NH₃⁹⁺ as a regular tetrahedron: a lower bound from the local energy of a combination of Slater functions

An electron moves around these fixed nuclei, with positions (x, y, z) in bohr:
  1: charge 7 at (0.001, 0, 0.001)
  2: charge 1 at (−0.119, 0.12, −0.169)
  3: charge 1 at (−0.119, −0.12, −0.169)
  4: charge 1 at (−0.239, 0, 0.001)
E is the ground-state energy. In atomic units, without the constant repulsion between the nuclei, H = −∇²/2 + V, where V is the sum over the nuclei of −(charge)/(distance from the nucleus). Write Δ for ∇².
A variational calculation with many Gaussians gives E ≈ −36.388 (computed). The task is to prove a lower bound without a basis set.

Terms that are alike share a coefficient, and are written as sums:
  Σ is over all the nuclei
  Σ_A is over nucleus 1
  Σ_B is over nuclei 2, 3 and 4
  Σ_K is over the pairs (1, 2), (1, 3) and (1, 4), 0.24 apart
  Σ_L is over the pairs (2, 3), (2, 4) and (3, 4), 0.24 apart
  Σ_T is over the triples (1, 2, 3), (1, 2, 4) and (1, 3, 4)
Inside a sum, a, b and d are the electron's distances from the first, second and third nucleus. So |∇a| = 1 and Δa = 2/a, and c = ∇a·∇b is the cosine of the angle between the directions to the two nuclei. Also r² = x² + y² + z².

For a positive function P, which may have cusps but no kink across a surface, the local energy of φ = P is
  W = Hφ/φ = V − ΔP/(2P).
For any state ψ, integration by parts gives ⟨ψ|H − W|ψ⟩ = ∫|∇ψ − ψ∇φ/φ|²/2 ≥ 0, so E ≥ inf W (Barta's inequality). If P is a linear combination of fixed functions, W ≥ a given bound is one linear constraint on the coefficients for each point, so the best bound comes from linear programs, and needs no integrals. Only a few constraints are active. Adding a multiple of f to P changes W at the rate ((V − W)f − Δf/2)/P. The sum of these rates, weighted by the active constraints' Lagrange multipliers, is the rate at which the best bound starts to change, so it gives the coefficient's sign. The exception is an f that outgrows P far away, as a negative coefficient would then make P negative. Limits are for ε → 0⁺. Where W diverges, the constraint is that its leading coefficient is not negative, and the rates are those of that coefficient. The rates use the printed coefficients. Multipliers and optimized values are only computed. The multipliers add up to 1, apart from those where W diverges, and negligible ones are left out. “Proved” means that P > 0 and W ≥ the bound were verified for all configurations by interval arithmetic on boxes, with 1/r as a coordinate far away, and with each pole bounded through its coefficient. Proved bounds are rounded down, and the gaps and their percentages come from the bounds and E as printed.

Far away, W tends to −k²/2 if P falls off as exp(−kr), so the bound can only approach E if k ≤ √(−2E) ≈ 8.53. Start with equal orbitals on all the nuclei, P = Σ(exp(−8.1a)). At a nucleus, W has a pole with coefficient 8.1/P minus the charge. For one nucleus of each kind:
  nucleus 1: P ≈ 1.429, coefficient −1.332
  nucleus 2: P ≈ 1.429, coefficient 4.668
A negative pole leaves W unbounded below, so this gives no bound.

Each new term comes from a scan of simple ones, with exponents and constants sized from the variational calculation. Every candidate in turn is added, with all the coefficients roughly optimized, and is set aside if that fails or makes them very large. One of the rest is picked by how close its bound comes to the computed E, with a penalty for a long formula. The other candidates shown are sampled afterwards, favouring those that gain, but leaving out any that beat it or nearly tie. Pairs of the candidates shown are tried too, though some may be skipped. A pair is kept only if it looks clearly better than those tried that include the term picked and have no tiny coefficient. The search also tries dropping a term that it added earlier. These tries are reported only when they are adopted.

Round 1. About 70 candidates are tried for a term βf, including these:
  f = Σ_T((a + b + d) exp(−2.7a − 2.7b − 2.7d)). It outgrows P far away, so β ≥ 0.
  f = Σ_K(exp(−4.05a − 8.1b)), Δf = Σ_K((−8.1/a − 16.2/b + 16.4025(5 + 4c)) exp(−4.05a − 8.1b)).
  f = Σ_A(exp(−8.1a)/(0.5 + a)), Δf = Σ_A((−16.2/(a(0.5 + a)) + 65.61/(0.5 + a) − 2/(a(0.5 + a)²) + 16.2/(0.5 + a)² + 2/(0.5 + a)³) exp(−8.1a)).
  f = Σ_K(b exp(−8.1a)), Δf = Σ_K((2/b − 16.2b/a + 65.61b − 16.2c) exp(−8.1a)). It outgrows P far away, so β ≥ 0.
  f = Σ_K(exp(−8.1a)/(0.5 + b)), Δf = Σ_K((−16.2/(a(0.5 + b)) + 65.61/(0.5 + b) − 2/(b(0.5 + b)²) + 16.2c/(0.5 + b)² + 2/(0.5 + b)³) exp(−8.1a)).
  f = Σ_A(a exp(−8.1a)), Δf = Σ_A((2/a − 32.4 + 65.61a) exp(−8.1a)). It outgrows P far away, so β ≥ 0.
  f = Σ_B(a² exp(−8.1a)), Δf = Σ_B((6 − 48.6a + 65.61a²) exp(−8.1a)). It outgrows P far away, so β ≥ 0.
With all the coefficients optimized again:
  f | best β | bound
  Σ_T((a + b + d) exp(−2.7a − 2.7b − 2.7d)) | no bound
  Σ_K(exp(−4.05a − 8.1b)) | −1.5 | −132
  Σ_A(exp(−8.1a)/(0.5 + a)) | 3.8 | −48
  Σ_K(b exp(−8.1a)) | 3.1 | −81
  Σ_K(exp(−8.1a)/(0.5 + b)) | 1.8 | −42
  Σ_A(a exp(−8.1a)) | no bound
  Σ_B(a² exp(−8.1a)) | no bound
Keep Σ_K(exp(−8.1a)/(0.5 + b)), so that P = Σ(exp(−8.1a)) + β Σ_K(exp(−8.1a)/(0.5 + b)).
With β = 2, E ≥ −41.8 is proved, which leaves a gap of 5.4 to the computed E.
At the optimum, the active constraint is:
  (1) (−0.05, 0.21, 0.12), 0.25 from nucleus 1: multiplier 1

Round 2. About 70 candidates are tried for a term γf, including these:
  f = Σ_L(exp(−7.5a − 7.5b)), Δf = Σ_L((−15/a − 15/b + 112.5(1 + c)) exp(−7.5a − 7.5b)).
  f = Σ_L(exp(−10a − 10b)), Δf = Σ_L((−20/a − 20/b + 200 + 200c) exp(−10a − 10b)).
  f = Σ_K(exp(−4.05a − 4.05b)), Δf = Σ_K((−8.1/a − 8.1/b + 32.805(1 + c)) exp(−4.05a − 4.05b)).
  f = Σ_K(exp(−8.1a)/(0.2 + b)), Δf = Σ_K((−16.2/(a(0.2 + b)) + 65.61/(0.2 + b) − 2/(b(0.2 + b)²) + 16.2c/(0.2 + b)² + 2/(0.2 + b)³) exp(−8.1a)).
  f = Σ_A(a exp(−8.1a)). It outgrows P far away, so γ ≥ 0.
With all the coefficients optimized again:
  f | rate at (1) | best γ | bound
  Σ_L(exp(−7.5a − 7.5b)) | −0.64 | −0.42 | −41.5
  Σ_L(exp(−10a − 10b)) | −0.27 | −0.71 | −41.6
  Σ_K(exp(−4.05a − 4.05b)) | 1.1 | 0.40 | −41.5
  Σ_K(exp(−8.1a)/(0.2 + b)) | −2.2 | −0.86 | −40.4
  Σ_A(a exp(−8.1a)) | 0.55 | 9.5 | −39.5
Keep Σ_A(a exp(−8.1a)), so that P = Σ(exp(−8.1a)) + β Σ_K(exp(−8.1a)/(0.5 + b)) + γ Σ_A(a exp(−8.1a)).
With γ = 9 and β = 3.5, E ≥ −39.6 is proved, which leaves a gap of 3.2.
At the optimum, the active constraints are:
  (1) (0.09, 0, 0.06), 0.11 from nucleus 1: multiplier 0.79
  (2) (−0.23, 0, −0.16), 0.16 from nuclei 2, 3 and 4: multiplier 0.19
  (3) (−0.16, 0.2, 0.03), 0.22 from nuclei 2 and 4: multiplier 0.02

Round 3. About 70 candidates are tried for a term δf, including these:
  f = Σ_K((a² − b²) exp(−15a)), Δf = Σ_K((−90a + 30b²/a + 225a² − 225b² + 60bc) exp(−15a)).
  f = Σ_L((a − b)² exp(−4.05a − 4.05b)), Δf = Σ_L((4(a − b)/a − 8.1(a − b)²/a − 4(a − b)/b − 8.1(a − b)²/b + 4(1 − c) + 32.805(1 + c)(a − b)²) exp(−4.05a − 4.05b)).
  f = Σ_L(ab exp(−4.05a − 4.05b)), Δf = Σ_L((2a/b + 2b/a − 8.1a(2 + c) − 8.1b(2 + c) + 2c + 32.805ab(1 + c)) exp(−4.05a − 4.05b)). It outgrows P far away, so δ ≥ 0.
  f = Σ_A(a² exp(−20a)), Δf = Σ_A((6 − 120a + 400a²) exp(−20a)).
  f = Σ_K((a − b)² exp(−4.05a − 4.05b)), Δf = Σ_K((4(a − b)/a − 8.1(a − b)²/a − 4(a − b)/b − 8.1(a − b)²/b + 4(1 − c) + 32.805(1 + c)(a − b)²) exp(−4.05a − 4.05b)).
  f = exp(−8.1√(0.03 + r²)), Δf = (65.61r²/(0.03 + r²) + 8.1r²/((0.03 + r²)√(0.03 + r²)) − 24.3/√(0.03 + r²)) exp(−8.1√(0.03 + r²)).
With all the coefficients optimized again:
  f | rates at (1), (2), (3) | weighted sum | best δ | bound
  Σ_K((a² − b²) exp(−15a)) | −0.49, 0.040, 0.082 | −0.38 | −3.6 | −38.5
  Σ_L((a − b)² exp(−4.05a − 4.05b)) | −0.017, −0.63, −0.066 | −0.13 | −6.3 | −39.2
  Σ_L(ab exp(−4.05a − 4.05b)) | −0.077, 0.032, 0.14 | −0.052 | no gain (meaning under about 1% of what is left to gain)
  Σ_A(a² exp(−20a)) | 0.014, −0.0029, −0.0018 | 0.010 | 20 | −39.4
  Σ_K((a − b)² exp(−4.05a − 4.05b)) | 0.15, −0.034, −0.11 | 0.11 | 3.1 | −39.3
  exp(−8.1√(0.03 + r²)) | 0.29, 0.010, 0.26 | 0.24 | 2.0 | −39.3
Keep Σ_K((a² − b²) exp(−15a)), so that P = Σ(exp(−8.1a)) + β Σ_K(exp(−8.1a)/(0.5 + b)) + γ Σ_A(a exp(−8.1a)) + δ Σ_K((a² − b²) exp(−15a)).
With δ = −4, γ = 16 and β = 2.9, E ≥ −38.6 is proved, which leaves a gap of 2.2.
At the optimum, the active constraints are:
  (1) (−0.19, 0, −0.13), 0.14 from nuclei 2, 3 and 4: multiplier 0.4
  (2) (0, 0.08, 0.05), 0.094 from nucleus 1: multiplier 0.36
  (3) (−0.11, 0.15, 0.03), 0.19 from nucleus 1: multiplier 0.24

Round 4. So far k = 8.1. Try other values in P = Σ(exp(−ka)) + β Σ_K(exp(−ka)/(0.5 + b)) + γ Σ_A(a exp(−ka)) + δ Σ_K((a² − b²) exp(−15a)), optimizing the coefficients for each:
  k = 6.1: set aside (meaning that the optimization failed, or made a coefficient far larger)
  k = 6.8: −38.11
  k = 7.4: −38.38
  k = 8: −38.51
  k = 8.1: −38.52
  k = 8.5: −38.86
Keep k = 6.8, so that P = Σ(exp(−6.8a)) + β Σ_K(exp(−6.8a)/(0.5 + b)) + γ Σ_A(a exp(−6.8a)) + δ Σ_K((a² − b²) exp(−15a)).
With δ = −10, γ = 0 and β = 6.6, E ≥ −38.12 is proved, which leaves a gap of 1.7.
At the optimum, the active constraints are:
  (1) (−0.01, 0.09, 0.06), 0.11 from nucleus 1: multiplier 0.64
  (2) (−0.21, 0, −0.15), 0.15 from nuclei 2, 3 and 4: multiplier 0.36

Round 5. About 60 candidates are tried for a term ηf, including these:
  f = Σ_L((a + b) exp(−3.4a − 3.4b)), Δf = Σ_L((2/a − 6.8(a + b)/a + 2/b − 6.8(a + b)/b − 13.6(1 + c) + 23.12(1 + c)(a + b)) exp(−3.4a − 3.4b)).
  f = Σ_L((a − b)² exp(−3.4a − 3.4b)), Δf = Σ_L((4(a − b)/a − 6.8(a − b)²/a − 4(a − b)/b − 6.8(a − b)²/b + 4(1 − c) + 23.12(1 + c)(a − b)²) exp(−3.4a − 3.4b)).
  f = Σ_K(exp(−3.4a − 3.4b)), Δf = Σ_K((−6.8/a − 6.8/b + 23.12(1 + c)) exp(−3.4a − 3.4b)).
  f = Σ_L(b exp(−6.8a) + a exp(−6.8b)), Δf = Σ_L((2/b − 13.6b/a + 46.24b − 13.6c) exp(−6.8a) + (2/a − 13.6a/b + 46.24a − 13.6c) exp(−6.8b)).
  f = Σ_K(exp(−3.4a − 3.4b)/(a + b)), Δf = Σ_K((−6.8/(a(a + b)) − 6.8/(b(a + b)) + 23.12(1 + c)/(a + b) − 2/(a(a + b)²) − 2/(b(a + b)²) + 13.6(1 + c)/(a + b)² + 4(1 + c)/(a + b)³) exp(−3.4a − 3.4b)).
  f = Σ_L(exp(−3.4a − 6.8b) + exp(−6.8a − 3.4b)), Δf = Σ_L((−6.8/a − 13.6/b + 11.56(5 + 4c)) exp(−3.4a − 6.8b) + (−13.6/a − 6.8/b + 11.56(5 + 4c)) exp(−6.8a − 3.4b)).
With all the coefficients optimized again:
  f | rates at (1), (2) | weighted sum | best η | bound
  Σ_L((a + b) exp(−3.4a − 3.4b)) | −0.46, 0.059 | −0.27 | no gain
  Σ_L((a − b)² exp(−3.4a − 3.4b)) | −0.025, −0.41 | −0.16 | −3.9 | −37.71
  Σ_K(exp(−3.4a − 3.4b)) | −0.64, 1.2 | 0.022 | 2.3 | −38.09
  Σ_L(b exp(−6.8a) + a exp(−6.8b)) | −0.63, −2.1 | −1.2 | −0.14 | −38.08
  Σ_K(exp(−3.4a − 3.4b)/(a + b)) | −3.5, −1.2 | −2.7 | −0.083 | −37.89
  Σ_L(exp(−3.4a − 6.8b) + exp(−6.8a − 3.4b)) | −1.1, 6.9 | 1.8 | 2.0 | −37.79
Keep Σ_L((a − b)² exp(−3.4a − 3.4b)), so that P = Σ(exp(−6.8a)) + β Σ_K(exp(−6.8a)/(0.5 + b)) + γ Σ_A(a exp(−6.8a)) + δ Σ_K((a² − b²) exp(−15a)) + η Σ_L((a − b)² exp(−3.4a − 3.4b)).
With η = −4, δ = −15, γ = 0 and β = 9.7, E ≥ −37.73 is proved, which leaves a gap of 1.3.
At the optimum, the active constraints are:
  (1) (−0.01, 0.11, 0.07), 0.13 from nucleus 1: multiplier 0.87
  (2) (−0.3, 0, −0.05), 0.080 from nucleus 4: multiplier 0.1
  (3) (−0.23, 0, −0.16), 0.16 from nuclei 2, 3 and 4: multiplier 0.03

Round 6. The term Σ_A(a exp(−6.8a)) now adds little, as the others alone can reach −37.71.
Drop it, so that P = Σ(exp(−6.8a)) + β Σ_K(exp(−6.8a)/(0.5 + b)) + δ Σ_K((a² − b²) exp(−15a)) + η Σ_L((a − b)² exp(−3.4a − 3.4b)).
With η = −4, δ = −15 and β = 9.7, E ≥ −37.73 is proved, which leaves a gap of 1.3.
At the optimum, the active constraints are:
  (1) (−0.01, 0.11, 0.07), 0.13 from nucleus 1: multiplier 0.87
  (2) (−0.3, 0, −0.05), 0.080 from nucleus 4: multiplier 0.1
  (3) (−0.23, 0, −0.16), 0.16 from nuclei 2, 3 and 4: multiplier 0.03

Round 7. About 70 candidates are tried for a term γf, including these:
  f = Σ_K(exp(−3.4a − 3.4b)/(a + b)).
  f = Σ_B(a² exp(−15a)), Δf = Σ_B((6 − 90a + 225a²) exp(−15a)).
  f = Σ_A(a exp(−15a)), Δf = Σ_A((2/a − 60 + 225a) exp(−15a)).
  f = Σ_K((a − b)² exp(−3.4a − 3.4b)), Δf = Σ_K((4(a − b)/a − 6.8(a − b)²/a − 4(a − b)/b − 6.8(a − b)²/b + 4(1 − c) + 23.12(1 + c)(a − b)²) exp(−3.4a − 3.4b)).
  f = Σ_A(a exp(−6.8a)), Δf = Σ_A((2/a − 27.2 + 46.24a) exp(−6.8a)). It outgrows P far away, so γ ≥ 0.
With all the coefficients optimized again:
  f | rates at (1), (2), (3) | weighted sum | best γ | bound
  Σ_K(exp(−3.4a − 3.4b)/(a + b)) | −2.3, −0.47, −1.4 | −2.1 | −0.20 | −37.26
  Σ_B(a² exp(−15a)) | −0.0032, −0.0013, 0.041 | −0.0017 | no gain
  Σ_A(a exp(−15a)) | 0.036, −0.015, −0.013 | 0.029 | 8.3 | −37.47
  Σ_K((a − b)² exp(−3.4a − 3.4b)) | 0.0087, 0.19, −0.017 | 0.026 | 8.6 | −37.54
  Σ_A(a exp(−6.8a)) | −0.013, 0.029, 0.038 | −0.0073 | no gain
Keep Σ_K(exp(−3.4a − 3.4b)/(a + b)), so that P = Σ(exp(−6.8a)) + β Σ_K(exp(−6.8a)/(0.5 + b)) + δ Σ_K((a² − b²) exp(−15a)) + η Σ_L((a − b)² exp(−3.4a − 3.4b)) + γ Σ_K(exp(−3.4a − 3.4b)/(a + b)).
With γ = −0.2, η = −3, δ = −12 and β = 8.4, E ≥ −37.28 is proved, which leaves a gap of 0.89.

In all, P = Σ(exp(−6.8a)) + 8.4 Σ_K(exp(−6.8a)/(0.5 + b)) − 12 Σ_K((a² − b²) exp(−15a)) − 3 Σ_L((a − b)² exp(−3.4a − 3.4b)) − 0.2 Σ_K(exp(−3.4a − 3.4b)/(a + b))
gives E ≥ −37.28. The gap is 2.5% of the binding energy, −E.